Interstitial ordering on the honeycomb lattice, with V₁, V₂, V₃ and W

The infinite honeycomb lattice consists of the integer points (x, y) with x − y not divisible by 3, with metric R² = x² + xy + y². Each site has an occupation n = 0 or 1, and H = Σ V nᵢnⱼ + Σ W nᵢnⱼnₖ, counting each pair once, with couplings labelled by symmetry class. The particles model guest atoms in one gallery of prismatic sites, ignoring any lower symmetry of the host. W acts on every image of the right triangle (−1,0), (1,0), (0,1) (6 per site).

class | R² | example | pairs per site
1 | 1 | (1,0) to (0,1) | 3/2
2 | 3 | (2,0) to (0,1) | 3
3 | 4 | (−1,0) to (1,0) | 3/2

Bound the least energy per site E₀ at each filling θ from 0 to 1, for (V₁, V₂, V₃, W) = (6, 2, −3, −1), (5, 1, 1, 1), (20, 7, 8, 3), (12, −1, −2, 1) and (4, 3, −1, 1).

With spatial averages θ = ⟨n⟩, P = ⟨nᵢnⱼ⟩ and T = ⟨nᵢnⱼnₖ⟩, the energy per site is E = (3/2)V₁P₁ + 3V₂P₂ + (3/2)V₃P₃ + 6WT. An inequality that holds in every state of a small cluster can be averaged over all the cluster's symmetry images. That makes it a linear constraint on these moments in any configuration, periodic or not. Below, a, b, c, … are the values on a cluster's sites, in order, and brackets give the classes of their pairs. Coexisting domains of two structures attain the chord between their points (θ, E). Kanamori's method proves a chord to be E₀ by writing E minus the chord as a sum of nonnegative terms.

For (6, 2, −3, −1), E = 9P₁ + 6P₂ − (9/2)P₃ − 6T. A search of periodic cells suggests these structures, with moments (θ, P₁, P₂, P₃, T):
I: the empty lattice; (0, 0, 0, 0, 0); E = 0
II: particles only at (0,1), (2,1), with periods (2,2), (−2,4) (8-site 2×2 cell); (1/4, 0, 0, 1/4, 0); E = −9/8
III: particles only where x + y ≡ 0 mod 2 (4-site cell); (1/2, 1/6, 1/6, 1/2, 1/6); E = −3/4
IV: vacancies only at (0,1), (2,1), with periods (2,2), (−2,4) (8-site 2×2 cell); (3/4, 1/2, 1/2, 3/4, 1/2); E = 9/8
V: the full lattice; (1, 1, 1, 1, 1); E = 9/2

On the pair a (−1,0), b (1,0) [in class 3], L₁ = ⟨b(1−a)⟩ = θ − P₃ ≥ 0.
On the right triangle a (−1,0), b (1,0), c (0,1) [bc in class 1; abc in T], L₂ = ⟨bc(1−a)⟩ = P₁ − T ≥ 0.
Chord I–II is exact, as E + (9/2)θ = (9/2)L₁ + 6L₂ + 3P₁ + 6P₂ ≥ 0.
On (−1,0), (1,0), (0,1) [bc in class 1; ac in 2; ab in 3], the integer N = a−b+c has ⟨N⟩ = θ and ⟨N²⟩ = 3θ − 2P₁ + 2P₂ − 2P₃, so N(N−1) ≥ 0 gives L₃ = θ − P₁ + P₂ − P₃ ≥ 0.
On the centred triangle a (1,−1), b (1,0), c (2,0), d (0,1) [ab, bc, bd in 1; ac, ad, cd in 2], N = a+b+c+d has ⟨N⟩ = 4θ and ⟨N²⟩ = 4θ + 6P₁ + 6P₂, so (N−1)(N−2) ≥ 0 gives L₄ = 1 − 4θ + 3P₁ + 3P₂ ≥ 0.
Chord II–III is exact, as E − ((3/2)θ − 3/2) = 3L₁ + 6L₂ + (3/2)L₃ + (3/2)L₄ ≥ 0.
On the sites of L₄, N = a+b+c+d has ⟨N⟩ = 4θ and ⟨N²⟩ = 4θ + 6P₁ + 6P₂, so (N−2)(N−3) ≥ 0 gives L₅ = 3 − 8θ + 3P₁ + 3P₂ ≥ 0.
Chord III–IV is exact, as E − ((15/2)θ − 9/2) = 3L₁ + 6L₂ + (3/2)L₃ + (3/2)L₅ ≥ 0.
On (2,0), (0,1) [in class 2], L₆ = ⟨(1−a)(1−b)⟩ = 1 − 2θ + P₂ ≥ 0.
On (1,0), (0,1) [in class 1], L₇ = ⟨(1−a)(1−b)⟩ = 1 − 2θ + P₁ ≥ 0.
Chord IV–V is exact, as E − ((27/2)θ − 9) = (9/2)L₁ + 6L₂ + 6L₆ + 3L₇ ≥ 0.

So at chemical potential μ the ground state has θ = 1/4 for −9/2 < μ < 3/2, θ = 1/2 for 3/2 < μ < 15/2 and θ = 3/4 for 15/2 < μ < 27/2. A linear program at fixed θ also bounds E₀, starting from the range that the one-site moment leaves each term alone (Fréchet's inequalities). The table gives its bound at the θ of II, III and IV as larger clusters are admitted, and the worst gap there, relative to the 21/8 by which III beats a random arrangement with the same θ, which has E = 15/8.

θ | 1/4 | 1/2 | 3/4 | gap
each term alone (Fréchet) | −21/8 | −21/4 | −3/8 | 171%
plus L on ≤ 3 sites | −9/8 | −9/4 | 9/8 | 57%
plus L on ≤ 4 sites | −9/8 | −3/4 | 9/8 | 0

For (5, 1, 1, 1), E = (15/2)P₁ + 3P₂ + (3/2)P₃ + 6T. The candidates are:
I: θ = 0, E = 0
VI: particles only at (1,0), with periods (3,0), (0,3) (6-site √3×√3 cell); (1/6, 0, 0, 0, 0); E = 0
VII: particles only where x − y ≡ 1, 5 mod 9 (6-site cell); (1/3, 0, 1/9, 1/9, 0); E = 1/2
VIII: particles only where x − y ≡ 2 mod 3 (2-site cell); (1/2, 0, 1/2, 0, 0); E = 3/2
IX: vacancies only at (2,0), (0,1), with periods (3,0), (0,3) (6-site √3×√3 cell); (2/3, 1/3, 1/2, 1/3, 1/6); E = 11/2
X: vacancies only at (1,0), with periods (3,0), (0,3) (6-site √3×√3 cell); (5/6, 2/3, 2/3, 2/3, 1/2); E = 11
V: θ = 1, E = 18

Chord I–VI is exact, as E = (15/2)P₁ + 3P₂ + (3/2)P₃ + 6T ≥ 0.
On the regular hexagon a (1,0), b (2,0), c (0,1), d (2,1), e (0,2), f (1,2) [ab, ac, bd, ce, df, ef in 1; ad, ae, bc, bf, cf, de in 2; af, be, cd in 3], N = a+b+c+d+e+f has ⟨N⟩ = 6θ and ⟨N²⟩ = 6θ + 12P₁ + 12P₂ + 6P₃, so (N−1)(N−2) ≥ 0 gives L₈ = 1 − 6θ + 6P₁ + 6P₂ + 3P₃ ≥ 0.
Chord VI–VII is exact, as E − (3θ − 1/2) = (1/2)L₈ + (9/2)P₁ + 6T ≥ 0.
On a (1,0), b (2,0), c (0,1), d (0,2) [ab, ac, cd in 1; ad, bc in 2; bd in 3], N = a+b+c+d has ⟨N⟩ = 4θ and ⟨N²⟩ = 4θ + 6P₁ + 4P₂ + 2P₃, so (N−1)(N−2) ≥ 0 gives L₉ = 1 − 4θ + 3P₁ + 2P₂ + P₃ ≥ 0.
Chord VII–VIII is exact, as E − (6θ − 3/2) = (3/2)L₉ + 3P₁ + 6T ≥ 0.
On (−1,0), (1,0), (0,1) [bc in 1; ac in 2; abc in T], L₁₀ = ⟨c(1−a)(1−b)⟩ = θ − P₁ − P₂ + T ≥ 0.
On the sites of L₉, N = a+b+c+d has ⟨N⟩ = 4θ and ⟨N²⟩ = 4θ + 6P₁ + 4P₂ + 2P₃, so (N−2)(N−3) ≥ 0 gives L₁₁ = 3 − 8θ + 3P₁ + 2P₂ + P₃ ≥ 0.
On the rectangle a (0,−1), b (−1,0), c (1,0), d (0,1), add these lines, whose means follow the arrows:
  a + b + c + d → 4θ
  −2(ab + cd) → −4P₁
  −2(ac + bd) → −4P₂
  −2(ad + bc) → −4P₃
  3(abc + abd + acd + bcd) → 12T
Over 2⁴ states the least sum is 0, so L₁₂ = θ − P₁ − P₂ − P₃ + 3T ≥ 0.
Chord VIII–IX is exact, as E − (24θ − 21/2) = (3/2)L₇ + (3/2)L₁₀ + 3L₁₁ + (3/2)L₁₂ ≥ 0.
On (−1,0), (1,0), (0,1) [ac in 2; ab in 3; abc in T], L₁₃ = ⟨a(1−b)(1−c)⟩ = θ − P₂ − P₃ + T ≥ 0.
On the sites of L₈, N = a+b+c+d+e+f has ⟨N⟩ = 6θ and ⟨N²⟩ = 6θ + 12P₁ + 12P₂ + 6P₃, so (N−4)(N−5) ≥ 0 gives L₁₄ = 10 − 24θ + 6P₁ + 6P₂ + 3P₃ ≥ 0.
Chord IX–X is exact, as E − (33θ − 33/2) = (3/2)L₇ + 3L₁₀ + 3L₁₃ + (3/2)L₁₄ ≥ 0.
On (−1,0), (1,0), (0,1) [bc in 1; ac in 2; ab in 3; abc in T], L₁₅ = ⟨(1−a)(1−b)(1−c)⟩ = 1 − 3θ + P₁ + P₂ + P₃ − T ≥ 0.
Chord X–V is exact, as E − (42θ − 24) = 9L₆ + (27/2)L₇ + (15/2)L₁₀ + (3/2)L₁₅ ≥ 0.
So θ = 1/6 for 0 < μ < 3, θ = 1/3 for 3 < μ < 6, θ = 1/2 for 6 < μ < 24, θ = 2/3 for 24 < μ < 33 and θ = 5/6 for 33 < μ < 42.

For (20, 7, 8, 3), E = 30P₁ + 21P₂ + 12P₃ + 18T. The candidates are:
I: θ = 0, E = 0
VI: θ = 1/6, E = 0
XI: particles only at (2,0), (0,1), with periods (3,0), (0,3) (6-site √3×√3 cell); (1/3, 0, 1/6, 0, 0); E = 7/2
VIII: θ = 1/2, E = 21/2
IX: θ = 2/3, E = 55/2
X: θ = 5/6, E = 51
V: θ = 1, E = 81

Chord I–VI is exact, as E = 30P₁ + 21P₂ + 12P₃ + 18T ≥ 0.
Chord VI–XI is exact, as E − (21θ − 7/2) = (7/2)L₈ + 9P₁ + (3/2)P₃ + 18T ≥ 0.
On the rectangle a (0,−1), b (−1,0), c (1,0), d (0,1) [ab, cd in 1; ac, bd in 2; ad, bc in 3], N = a+b+c+d has ⟨N⟩ = 4θ and ⟨N²⟩ = 4θ + 4P₁ + 4P₂ + 4P₃, so (N−1)(N−2) ≥ 0 gives L₁₆ = 1 − 4θ + 2P₁ + 2P₂ + 2P₃ ≥ 0.
Chord XI–VIII is exact, as E − (42θ − 21/2) = 9L₉ + (3/2)L₁₆ + 18T ≥ 0.
Chord VIII–IX is exact, as E − (102θ − 81/2) = 9L₁₁ + (21/2)L₁₂ + (27/2)L₁₅ ≥ 0.
Chord IX–X is exact, as E − (141θ − 133/2) = (3/2)L₇ + (21/2)L₁₀ + (15/2)L₁₃ + (13/2)L₁₄ ≥ 0.
Chord X–V is exact, as E − (180θ − 99) = 39L₆ + 48L₇ + 30L₁₀ + 12L₁₅ ≥ 0.
So θ = 1/6 for 0 < μ < 21, θ = 1/3 for 21 < μ < 42, θ = 1/2 for 42 < μ < 102, θ = 2/3 for 102 < μ < 141 and θ = 5/6 for 141 < μ < 180.

For (12, −1, −2, 1), E = 18P₁ − 3P₂ − 3P₃ + 6T. The candidates are:
I: θ = 0, E = 0
VIII: θ = 1/2, E = −3/2
IX: θ = 2/3, E = 9/2
X: θ = 5/6, E = 11
V: θ = 1, E = 18

Chord I–VIII is exact, as E + 3θ = 3L₁₃ + 18P₁ + 3T ≥ 0.
Chord VIII–IX is exact, as E − (36θ − 39/2) = (39/2)L₇ + (3/2)L₁₂ + (3/2)L₁₃ ≥ 0.
Chord IX–X is exact, as E − (39θ − 43/2) = (33/2)L₇ + (3/2)L₁₀ + (9/2)L₁₃ + (1/2)L₁₄ ≥ 0.
Chord X–V is exact, as E − (42θ − 24) = 3L₆ + 21L₇ + 3L₁₀ + 3L₁₃ ≥ 0.
So θ = 1/2 for −3 < μ < 36, θ = 2/3 for 36 < μ < 39 and θ = 5/6 for 39 < μ < 42.

For (4, 3, −1, 1), E = 6P₁ + 9P₂ − (3/2)P₃ + 6T. The candidates are:
I: θ = 0, E = 0
II: θ = 1/4, E = −3/8
XII: particles only where x ≡ 0 mod 3 (6-site √3×√3 cell); (1/3, 1/9, 0, 1/9, 0); E = 1/2
XIII: particles only where 4x − y ≡ 1, 2, 4, 11 mod 12 (8-site cell); (1/2, 1/6, 1/6, 1/3, 1/12); E = 5/2
XIV: vacancies only where x ≡ 0 mod 3 (6-site √3×√3 cell); (2/3, 4/9, 1/3, 4/9, 2/9); E = 19/3
XV: vacancies only where 4x − y ≡ 1, 11 mod 12 (8-site cell); (3/4, 1/2, 1/2, 2/3, 5/12); E = 9
X: θ = 5/6, E = 12
V: θ = 1, E = 39/2

Chord I–II is exact, as E + (3/2)θ = (3/2)L₁ + 6P₁ + 9P₂ + 6T ≥ 0.
On a (1,−1), b (−1,0), c (1,0), d (2,0), e (−1,1), f (0,1), g (0,2), add:
  −(a + c + d + e + g) − 2f → −7θ
  cd + cf + ef + fg → 4P₁
  ad + af + cg + df + eg → 5P₂
  −bc → −P₃
  abc + ace + bce + bcf → 4T
Over 2⁷ states the least sum is −2, so L₁₇ = 2 − 7θ + 4P₁ + 5P₂ − P₃ + 4T ≥ 0.
Chord II–XII is exact, as E − ((21/2)θ − 3) = (3/2)L₁₇ + (3/2)P₂ ≥ 0.
On (2,0), (0,1), (1,2) [all pairs in class 2], (a+b+c−1)(a+b+c−2) ≥ 0 gives L₁₈ = 1 − 3θ + 3P₂ ≥ 0.
Chord XII–XIII is exact, as E − (12θ − 7/2) = (3/2)L₁₇ + (1/2)L₁₈ ≥ 0.
On a (1,0), b (2,0), c (0,1), d (1,2) [bc in 2; ad in 3; abd, acd in T], L₁₉ = ⟨abcd + a(1−b)(1−c)(1−d) + (1−a)(1−b)(1−c)⟩ = 1 − 2θ + P₂ − P₃ + 2T ≥ 0.
On the sites of L₈, N = a+b+c+d+e+f has ⟨N⟩ = 6θ and ⟨N²⟩ = 6θ + 12P₁ + 12P₂ + 6P₃, so (N−3)(N−4) ≥ 0 gives L₂₀ = 2 − 6θ + 2P₁ + 2P₂ + P₃ ≥ 0.
Chord XIII–XIV is exact, as E − (23θ − 9) = L₅ + 3L₁₉ + (3/2)L₂₀ ≥ 0.
On the regular hexagon a (1,0), b (2,0), c (0,1), d (2,1), e (0,2), f (1,2), add:
  2(a + b + c + d + e + f) → 12θ
  −2(ab + ac + bd + ce + df + ef) → −12P₁
  −2(ad + ae + bc + bf + cf + de) → −12P₂
  −8(af + be + cd) → −24P₃
  3(abe + abf + acd + acf + adf + aef + bcd + bce + bde + bef + cde + cdf) → 36T
Over 2⁶ states the least sum is −4, so L₂₁ = 1 + 3θ − 3P₁ − 3P₂ − 6P₃ + 9T ≥ 0.
Chord XIV–XV is exact, as E − (32θ − 15) = L₅ + 3L₆ + (5/6)L₁₄ + (2/3)L₂₁ ≥ 0.
Chord XV–X is exact, as E − (36θ − 18) = 6L₆ + 3L₇ + (5/6)L₁₄ + (2/3)L₂₁ ≥ 0.
Chord X–V is exact, as E − (45θ − 51/2) = 15L₆ + (21/2)L₇ + (9/2)L₁₀ + (3/2)L₁₃ ≥ 0.
So θ = 1/4 for −3/2 < μ < 21/2, θ = 1/3 for 21/2 < μ < 12, θ = 1/2 for 12 < μ < 23, θ = 2/3 for 23 < μ < 32, θ = 3/4 for 32 < μ < 36 and θ = 5/6 for 36 < μ < 45.

The searches whose results were kept took 0.7 s.